Finite-size gap criteria for a 6-state chain with a matrix-product ground state

On an infinite chain with the states |0⟩, |1⟩, |2⟩, |3⟩, |4⟩, |5⟩, Ω has amplitudes ⋯A(s₁)A(s₂)⋯, where
A(0) = [[0,1,0], [0,0,2], [0,0,0]]
A(1) = [[2,0,0], [0,1,0], [0,0,1]]
A(2) = [[0,0,0], [1,0,0], [0,1,0]]
A(3) = [[1,0,0], [0,1,0], [0,0,1]]
A(4) = [[0,0,0], [0,0,0], [0,1,0]]
A(5) = [[0,1,0], [0,0,0], [0,0,0]]
In H = Σhᵢ, each h projects 2 adjacent sites on the kernel of their density matrix in Ω. Bound the bulk gap Δ.

All bounds are rounded outwards (lower ones down, upper ones up). The factor after “at least” comes from the printed bounds, and is rounded down.

The entries of A(s₁)A(s₂) give the 2-site states that occur in Ω:
(1,1): |02⟩ + 4|11⟩ + 2|13⟩ + 2|31⟩ + |33⟩ + |52⟩
(1,2): |01⟩ + |03⟩ + 2|10⟩ + 2|15⟩ + |30⟩ + |35⟩ + |51⟩ + |53⟩
(1,3): 2|00⟩ + 2|50⟩
(2,1): |12⟩ + 2|21⟩ + |23⟩ + |32⟩
(2,2): 2|02⟩ + 2|04⟩ + |11⟩ + |13⟩ + |20⟩ + |25⟩ + |31⟩ + |33⟩
(2,3): 2|01⟩ + 2|03⟩ + 2|10⟩ + 2|30⟩
(3,1): |22⟩ + |42⟩
(3,2): |12⟩ + |14⟩ + |21⟩ + |23⟩ + |32⟩ + |34⟩ + |41⟩ + |43⟩
(3,3): |11⟩ + |13⟩ + 2|20⟩ + |31⟩ + |33⟩ + 2|40⟩
They span 9 of 36 dimensions. Products of length 2 span all 3×3 matrices and 3 sites have exactly 9 zero-energy states. So on any longer stretch those differ only by their end indices, and Ω is the infinite chain's only one. The range of h is the orthogonal complement, spanned by these vectors:
|05⟩; |24⟩; |44⟩; |45⟩; |54⟩; |55⟩
|00⟩ − |50⟩
|01⟩ − |03⟩; |01⟩ − |30⟩; |35⟩ − |51⟩; |35⟩ − |53⟩; |01⟩ − |10⟩ + |35⟩; |15⟩ − |35⟩ − |53⟩
|13⟩ − |31⟩; |02⟩ − |04⟩ − |52⟩; |13⟩ − |33⟩ − |52⟩; |20⟩ − |25⟩ − |40⟩; |04⟩ − |20⟩ − |25⟩ + |40⟩; |02⟩ − |04⟩ − |11⟩ + |31⟩ + |52⟩; |02⟩ + |11⟩ − |13⟩ − |31⟩ − |33⟩ + |40⟩
|12⟩ − |23⟩; |12⟩ − |32⟩; |14⟩ − |34⟩; |14⟩ − |41⟩; |14⟩ − |43⟩; |14⟩ + |21⟩ − |23⟩ − |32⟩
|22⟩ − |42⟩

H² is H plus anticommutators, and only those of overlapping terms can be negative. Projectors obey {h₁,h₂} ≥ −c(h₁ + h₂), where c² is the largest eigenvalue x < 1 of h₁h₂. Its distinct blocks with such an x above 0:
On the 4 states connected to |000⟩ h₁ and h₂ have ranks 3 and 2; (2x − 1)(x − 1) = 0; x = 1/2
On the 24 states connected to |001⟩ h₁ and h₂ have ranks 18 and 18; (x − 1)¹³(923521x⁴ − 1052295x³ + 419492x² − 68670x + 3888) = 0; x = 0.461
On the 44 states connected to |002⟩ h₁ and h₂ have ranks 32 and 32; x = 0.788
On the 56 states connected to |012⟩ h₁ and h₂ have ranks 42 and 42; x = 0.515
So c ≤ 0.888: H² ≥ (1 − 2c)H has coefficient −0.776 and fails.

Finite-size criteria. Let εₘ be the least nonzero level of m consecutive terms. Here ε₃ ≥ 0.1064, so for weights wⱼ the translates of (Σwⱼhⱼ)² sum to at least ε₃(Σwⱼ)²H/3, by Cauchy–Schwarz. That sum counts the products of terms n apart with weight qₙ = Σwⱼwⱼ₊ₙ. Compared with q₁H², it lacks only products of commuting terms, which are ≥ 0, and h² = h bounds its excess.
Knabe's flat weights: w = (1, 1, 1), q = (3, 2, 1), so 2H² + H ≥ (3²/3)·0.1064H, which is empty unless ε₃ > 1/3.
Gosset and Mozgunov's j(m + 1 − j): w = (3, 4, 3), q = (34, 24, 9), so 24H² + 10H ≥ (10²/3)·0.1064H, which is empty unless ε₃ > 3/10.

The transfer map E(X) = ΣA(s)XA(s)ᵀ is [[5,2,0], [1,2,4], [0,2,2]] on X₁₁,X₂₂,X₃₃, [[3,2], [1,2]] on X₁₂,X₂₃ (likewise transposed) and 3 on X₁₃ (likewise transposed). From (x + 1)(x − 1)²(x − 3)²(x − 4)³(x − 6) = 0 its top eigenvalue is λ = 6, with left eigenvector L = diag(1, 1, 1) and right R = diag(4, 2, 1). The next in modulus is 4, so the correlation length is 2.47.

One site has density matrix [[6,0,0,0,0,2], [0,19,0,11,0,0], [0,0,6,0,2,0], [0,11,0,7,0,0], [0,0,2,0,2,0], [2,0,0,0,0,2]]/42. A single mode Σₓe^(ikx)(Oₓ − ⟨O⟩)Ω is orthogonal to Ω, so Δ is at most its energy f/S, where f and S are the Fourier sums over all x of ⟨O₀†HOₓ⟩ and of the connected Cₓ = ⟨O₀†Oₓ⟩. The 9 best distinct bounds from the |s⟩⟨t|, with k the best multiple of π/2 or π/3 for each O:
O | ⟨O⟩ | C₀, C₁, C₂ | f | k | S | Δ ≤
|0⟩⟨0| | 1/7 | 6/49, −2/441, 13/1764 | 0.09808 − 0.05721 cos k | 0 | 51/343 | 0.275
|0⟩⟨1| | 0 | 19/42, 2/63, 4/189 | 0.467 − 0.276 cos k | 0 | 9/14 | 0.298
|0⟩⟨2| | 0 | 1/7, 1/63, 1/126 | 0.1225 − 0.04065 cos k | 0 | 13/63 | 0.397
|0⟩⟨3| | 0 | 1/6, 1/42, 11/756 | 0.1574 − 0.07269 cos k | 0 | 3/10 | 0.283
|1⟩⟨0| | 0 | 1/7, 2/63, 4/189 | 0.15727 − 0.030956 cos k | 0 | 1/3 | 0.379
|1⟩⟨2| | 0 | 1/7, 5/126, 5/189 | 0.141 − 0.0296 cos k | 0 | 8/21 | 0.293
|1⟩⟨5| | 0 | 1/21, 1/63, 1/126 | 0.04157 − (14/3249) cos k | 0 | 13/105 | 0.301
|2⟩⟨1| | 0 | 19/42, 5/126, 5/189 | 0.460 − 0.249 cos k | 0 | 29/42 | 0.306
|2⟩⟨3| | 0 | 1/6, 1/42, 1/63 | 0.1717 − 0.07037 cos k | 0 | 13/42 | 0.328
Optimizing a plane wave of one tensor B that replaces the A's on 1, 2 sites (45, 270 parameters, 0.2 s) gives Δ ≤ 0.0508, 0.0398 at k = 0.

The lower bounds from each length follow, but no length makes a finite-size criterion positive. A semidefinite program also looks for a γ for which H² − γH splits into positive m-term pieces and positive distant products, so Δ ≥ γ.
m | largest matrix | εₘ ≥ | unknowns in the program | γ | seconds
2 | 56 | 0.1121 | 78 | fails (≈ −0.52) | 0.1
3 | 296 | 0.1064 | – | not run | 0.2

So Δ ≤ 0.0398, and none of these lower bounds is positive. The level ε₃ exceeds Δ by a factor of at least 2.6.